The transverse-field Ising model on an open chain of 7, at Γ = 1

With Pauli matrices on 7 sites, H = C − Γ Σ Xᵢ and C = Σ J ZᵢZⱼ over 6 bonds:
J = 1 on 1–2, 2–3, 3–4, 4–5, 5–6, 6–7
Bound the lowest energy E₀.

Bounds are rounded outwards (lower ones down, upper ones up), and the values g(b) are rounded down before they are summed. Errors come from the printed bounds.

C is least, −6, in 2 configurations, such as {2,4,6} down. So −6 − 7×1 = −13 ≤ E₀ ≤ −7, the energy with every X = 1. Give each site half of its bonds' energy, of size at most ½Σ|J|. Xᵢ anticommutes with that, so E₀ ≥ −2×√(1² + 0.5²) − 5×√(1² + 1²) ≥ −9.308.

No off-diagonal element is positive, so E₀ ≥ min Hψ/ψ over configurations, for any ψ > 0 (Barta). Take ψ = r^(C/2) with r = 0.64. If flipping site i raises C by 2bᵢ, then Hψ/ψ = Σ g(bᵢ) with g(b) = −b/2 − 0.64ᵇ, which is at least −1.41 at b = 2, −1.14 at 1, −1 at 0, −1.063 at −1, −1.442 at −2. The worst configuration at each value of C:
C | configurations | down spins of the worst | Hψ/ψ
−6 | 2 | {2,4,6} | 5g(2) + 2g(1) ≥ −9.33
−4 | 12 | {1,3,5} | 4g(2) + g(1) + g(0) + g(−1) ≥ −8.843
−2 | 30 | {2,4} | 3g(2) + g(1) + g(0) + g(−1) + g(−2) ≥ −8.875
0 | 40 | {1,3} | 2g(2) + g(1) + g(0) + g(−1) + 2g(−2) ≥ −8.907
2 | 30 | {2} | g(2) + g(1) + g(0) + g(−1) + 3g(−2) ≥ −8.939
4 | 12 | {1} | g(1) + g(0) + g(−1) + 4g(−2) ≥ −8.971
6 | 2 | {} | 2g(−1) + 5g(−2) ≥ −9.336
So Barta's bound is E₀ ≥ −9.336.

The eigenvector certifies −8.56678 ≤ E₀ ≤ −8.56677. It has mean X ≈ 0.76, and weight ≈ 0.27 on the 2 minima of C. Optimized Barta and Rayleigh bounds, with sizes counted after symmetry, and errors from that upper end relative to the 1.56677 that it gains below −7:
  log ψ ∝ C (1 parameter): −9.329 (49%) and −8.482 (5.4%)
  a weight per bond (3 parameters): −9.274 (45%) and −8.484 (5.3%)
  + ZᵢZⱼ at distance 2 (6 parameters): −8.800 (15%) and −8.551 (1.0%)
  + all ZᵢZⱼ (12 parameters): −8.654 (5.6%) and −8.5646 (0.14%)
Minimizing ⟨H⟩ subject only to ⟨O†O⟩ ≥ 0 needs no enumeration. It gives −8.716 (9.5%; 40 moments) with O spanned by 1 and single Paulis, −8.716 (9.5%; 61 moments) with bond ZZ too and −8.5742 (0.47%; 243 moments, 0.1 s) with all bond strings.

The two simple lower bounds at other fields, each retuned:
Γ | anticommutation ≥ | r | Barta ≥ | E₀ ≤
0.25 | −6.28 | 0.34 | −6.32 | −6.14
3 | −21.90 | 0.849 | −21.91 | −21.50
10 | −70.28 | 0.9513 | −70.28 | −70.15